Order of two Bloch levels at k = (1, 0, 0) in a base-centred orthorhombic lattice with space group Cmcm

A particle in the infinite continuum has H = −∇² + V, with

V = −6 C₁ + 2.5 C₂
C₁ = cos x sin y sin z
C₂ = sin 2y sin z

The coordinates are the phases bᵢ·r of the conventional cell's reciprocal basis, so ∇² = ∂x² + 1.5∂y² + 2∂z², with energies in units of ħ²b₁²/2m. Reciprocal vectors G = (h, j, l) have integer entries with h + j even, and |G|² = h² + 1.5j² + 2l².

At Bloch vector k = (1, 0, 0), sector A is even under (x, y, z) → (x, −y, z + π) and (x, −y, −z), and odd under (−x, y, z). Sector B is even under (−x, y, z), (x, −y, z + π) and (x, y, −z + π). Bound their lowest levels, E_A and E_B, and Δ = E_B − E_A.

Bounds are rounded outwards (lower ones down, upper ones up), and each term in a sum's upper bound is rounded up. Percentages and bounds on Δ come from the printed numbers.

Term by term V ≥ −(6×1 + 2.5×1) = −8.5, and subdividing the cell proves V ≥ v = −7.38.

Sector A has symmetrized waves of kinetic energy 1, 5.5, 7, …, of which three are needed.

function | kinetic energy t | mean square
f₁ = sin x | 1 | 1/2
f₂ = sin 2x sin y sin z | 7.5 | 1/8
f₃ = sin x sin 2y sin z | 9 | 1/8

C₁f₁ = (1/2) f₂
C₂f₁ = f₃
Vf₁ = −3 f₂ + 2.5 f₃

So f₁ has energy θ = 1, and squared couplings (after normalization) w₂ = 3²/4 = 2.25 and w₃ = 2.5²/4 = 1.5625. Orthogonal to f₁, H ≥ t + v ≥ 5.5 − 7.38 = −1.88. By the Schur complement, any E below −1.88 with Σ w/(t + v − E) ≤ θ − E is a lower bound. At E = −1.89 the sum is 2.25/2.01 + 1.5625/3.51 ≤ 1.120 + 0.446 = 1.566, and θ − E = 2.89, so E_A ≥ −1.89. Temple's inequality gives nothing from f₁, since −1.88, the bound on the sector's second level, doesn't exceed θ. V averages 0 in f₂, so f₁ + u f₂ has energy (1 − 1.5 u + 1.875 u²)/(1 + 0.25 u²), and u = 0.44 gives E_A ≤ 0.68.

Sector B starts at t = 1, 1.5, 3.5, …, of which four are needed.

function | t | mean square
g₁ = cos x | 1 | 1/2
g₂ = sin y sin z | 3.5 | 1/4
g₃ = cos 2x sin y sin z | 7.5 | 1/8
g₄ = cos x sin 2y sin z | 9 | 1/8

C₁g₁ = (1/2) g₂ + (1/2) g₃
C₂g₁ = g₄
Vg₁ = −3 g₂ − 3 g₃ + 2.5 g₄

Here θ = 1, and w₂ = 3²/2 = 4.5, w₃ = 3²/4 = 2.25 and w₄ = 2.5²/4 = 1.5625. E must stay below 1.5 − 7.38 = −5.88. At E = −5.89 the sum is 4.5/2.01 + 2.25/6.01 + 1.5625/7.51 ≤ 2.239 + 0.375 + 0.209 = 2.823, and θ − E = 6.89, so E_B ≥ −5.89. Temple fails, as −5.88 ≤ θ. V averages 0 in g₂, so g₁ + u g₂ has energy (1 − 3 u + 1.75 u²)/(1 + 0.5 u²), and u = 0.81 gives E_B ≤ −0.21.

So far −6.57 ≤ Δ ≤ 1.68, which leaves the order open. Now let P project on a sector's n functions of least kinetic energy, listed above or not. Ritz's upper bound ignores the rest. Schur's lower bound keeps the couplings to them, but lowers V to −7.38 among them. Aronszajn's lowers W = V + 7.38 ≥ 0 to WP(PWP)⁻¹PW, and also bounds the second level, which Temple's inequality needs.

sector | n | Ritz (upper) | Schur | Aronszajn | Temple | (upper − best lower)/splitting | time
A | 1 | 1.00 | −1.89 | −1.89 | no bound | 196% | 4 ms
A | 3 | 1.00 | −1.43 | −0.98 | no bound | 134% | 4 ms
A | 7 | 0.435 | 0.374 | 0.380 | 0.306 | 3.7% | 5 ms
A | 16 | 0.4074 | 0.3978 | 0.3982 | 0.3687 | 0.62% | 6 ms
A | 36 | 0.400499 | 0.400425 | 0.400428 | 0.399883 | 0.0048% | 8 ms
A | 81 | 0.40043730 | 0.40043712 | 0.40043712 | 0.40043458 | 1.2×10⁻⁵% | 16 ms
B | 1 | 1.00 | −5.89 | −5.89 | no bound | 467% | 4 ms
B | 3 | −0.32 | −2.14 | −1.89 | no bound | 106% | 4 ms
B | 9 | −0.95 | −1.21 | −1.16 | −1.78 | 14% | 5 ms
B | 22 | −1.053 | −1.083 | −1.081 | −1.263 | 1.9% | 6 ms
B | 49 | −1.07475 | −1.07509 | −1.07507 | −1.07983 | 0.022% | 10 ms
B | 108 | −1.07503047 | −1.07503075 | −1.07503075 | −1.07503871 | 1.9×10⁻⁵% | 25 ms

Hence −1.47546805 ≤ Δ ≤ −1.47546759, and B is lower. Among all the levels at this k (uncertified), E_A is band 3 and E_B is band 1.

First-order perturbation theory gives Δ = 0, missing the splitting. Second order gives 1 − 2.25/6.5 − 1.5625/8 ≈ 0.4585 for A, which is provably too high, by about 3.9% of |Δ|. For B it gives 1 − 4.5/2.5 − 2.25/6.5 − 1.5625/8 ≈ −1.3415, which is provably too low, by about 18% of |Δ|.

Against E_B ≈ −1.075, at n = 9 the Ritz value, −0.953, is 0.122 too high and the Schur bound, −1.204, is 0.129 too low. The omitted part of the state has mean kinetic energy 14 and mean potential −1.1 (uncertified), where the bound assumes −7.38. Giving every omitted function the least of their kinetic energies, 9.5, makes the Schur bound −1.540, which multiplies its error by 3.6. Using the floor −8.5 instead makes the Schur bound −1.271, which multiplies its error by 1.5.